Bound states of a waveguide link with two leads

· · A · · · B · ·
· · C · · · D E ·
· · F G · H I J K
· · L M N O P · ·
Q R S T · · · · ·
↓ · · U → · · · ·

The lettered columns are 2, 3, 3, 3, 2, 3, 2, 2 and 3 wide, and the rows, from the top, 3, 2, 2, 3, 2 and 3 high. Each arrow continues its row or column to infinity. With hard walls, bound the eigenvalues λₙ of −∇² below the continuum.

Bounds are rounded outwards (lower ones down, upper ones up). Gaps and binding energies come from the printed numbers.

The leads are 2 and 3 wide, so the continuum's edge is π²/9 = 1.096623. Cutting off the leads and separating these pieces, with Neumann conditions on all sides that aren't entirely wall, can only lower any level that lies below the edge:

piece | size | hard on | levels/π²
AC | 3×5 | left, right, top | too high: (1/3)² + (1/10)² = 109/900
B | 2×3 | left, right, top | too high: (1/2)² + (1/6)² = 5/18
DIP | 2×7 | bottom | 0 + (1/14)² = 1/196; 0 + (3/14)² = 9/196; too high: 0 + (5/14)² = 25/196
E | 2×2 | right, top | too high: (1/4)² + (1/4)² = 1/8
FLS | 3×7 | bottom | 0 + (1/14)² = 1/196; 0 + (3/14)² = 9/196; too high: (1/3)² + (1/14)² = 205/1764
GMTU | 3×10 | bottom, top | 0 + (1/10)² = 1/100; 0 + (1/5)² = 1/25; 0 + (3/10)² = 9/100; too high: (1/3)² + (1/10)² = 109/900
HO | 3×5 | bottom, top | 0 + (1/5)² = 1/25; too high: (1/3)² + (1/5)² = 34/225
JK | 5×2 | right, bottom | (1/10)² + (1/4)² = 29/400; too high: (3/10)² + (1/4)² = 61/400
N | 2×3 | bottom, top | too high: 0 + (1/3)² = 1/9
Q | 2×2 | left, top | too high: (1/4)² + (1/4)² = 1/8
R | 3×2 | bottom, top | too high: 0 + (1/2)² = 1/4

With nine values below 1/9, at most nine levels lie there. Hard walls around FGLMST (6×7, with 85/1764 and 193/1764) and HIOP (5×5, with 2/25) prove at least three.

Cut each lead off. A hard wall at the cut raises the levels. A Robin wall with the coefficient κ = √(t − ε), where t is that lead's threshold, can only lower any level that lies below the energy ε. With ε at the edge, finite elements (Lehmann–Goerisch from below, Ritz from above) bracket the count:

lead kept, in widths | Robin levels ≥ | hard levels ≤ | count | time
0 | 0.4026, 0.6640, 0.8273, 1.001, 1.035, 1.073, 1.327 | 0.4051, 0.6642, 0.8924, 1.008, 1.074, 1.264 | 5 to 6 | 0.7 s
1/2 | 0.4040, 0.6640, 0.8631, 1.004, 1.058, 1.073, 1.313 | 0.4042, 0.6642, 0.8755, 1.007, 1.074, 1.160 | 5 to 6 | 0.6 s
3/2 | 0.4040, 0.6640, 0.8690, 1.005, 1.068, 1.074, 1.236 | 0.4041, 0.6642, 0.8699, 1.007, 1.074, 1.097 | 5 to 6 | 0.6 s

Putting ε at each level gives the lower bounds below, and trial tails that decay at the rate κ give the upper ones. Binding is the edge minus the upper bound.

n | widest lead's κ | lower | upper | binding/edge | gap/binding
1 | 0.8321 | 0.404083 | 0.404088 | 63.2% | 0.00072%
2 | 0.6575 | 0.664105 | 0.664117 | 39.4% | 0.0028%
3 | 0.4765 | 0.869458 | 0.869489 | 20.7% | 0.014%
4 | 0.301 | 1.00596 | 1.00599 | 8.26% | 0.033%
5 | 0.1551 | 1.07249 | 1.07253 | 2.20% | 0.17%
6 | 0.133 | 1.07889 | 1.07892 | 1.61% | 0.17%

So exactly six levels lie below the edge, and the hard walls miss one. The maps give the trial probabilities in percent (uncertified), with the sign of ψ, or ± where both signs matter.

n = 1, with under 1% in the leads:
 ·  · <1  ·  ·  · <1  ·  ·
 ·  · <1  ·  ·  · <1 <1  ·
 ·  ·  7  6  · <1 <1 <1 <1
 ·  · 29 40  2 <1 <1  ·  ·
<1 <1  6  9  ·  ·  ·  ·  ·
 ·  ·  ·  1  ·  ·  ·  ·  ·

n = 2, with under 1% in the leads:
  ·   ·  <1   ·   ·   ·  <1   ·   ·
  ·   ·  <1   ·   ·   ·  +2  +1   ·
  ·   ·  <1  <1   · +18 +16  +2  <1
  ·   ·  <1  <1  +2 +43 +16   ·   ·
 <1  <1  <1  <1   ·   ·   ·   ·   ·
  ·   ·   ·  <1   ·   ·   ·   ·   ·

n = 3, with 3% in the leads:
  ·   ·  −1   ·   ·   ·  <1   ·   ·
  ·   ·  −4   ·   ·   ·  <1  <1   ·
  ·   · −22  −7   ·  <1  <1  <1  <1
  ·   · ±11 ±11  <1  <1  <1   ·   ·
 <1  <1  +5 +23   ·   ·   ·   ·   ·
  ·   ·   · +13   ·   ·   ·   ·   ·

n = 4, with 1% in the leads:
  ·   ·  <1   ·   ·   ·  <1   ·   ·
  ·   ·  <1   ·   ·   ·  −9  −7   ·
  ·   ·  −1  +2   ·  ±1 −13  −9  <1
  ·   · −10 +17 +13  +9  ±1   ·   ·
 <1  <1  −5  ±1   ·   ·   ·   ·   ·
  ·   ·   ·  −1   ·   ·   ·   ·   ·

n = 5, with 6% in the leads:
  ·   ·  <1   ·   ·   ·  <1   ·   ·
  ·   ·  −2   ·   ·   · +10  +8   ·
  ·   ·  −4  +2   ·  −1 +10 +10  <1
  ·   ·  −8 +18  +3  −8  −1   ·   ·
 <1  <1  −3  ±1   ·   ·   ·   ·   ·
  ·   ·   ·  −5   ·   ·   ·   ·   ·

n = 6, with 39% in the leads:
  ·   ·  +1   ·   ·   ·  <1   ·   ·
  ·   ·  +2   ·   ·   ·  +1  +1   ·
  ·   ·  +4  +3   ·  <1  +1  +1  <1
  ·   · −10  ±3  <1  −1  <1   ·   ·
 <1  <1  −7  ±3   ·   ·   ·   ·   ·
  ·   ·   · +23   ·   ·   ·   ·   ·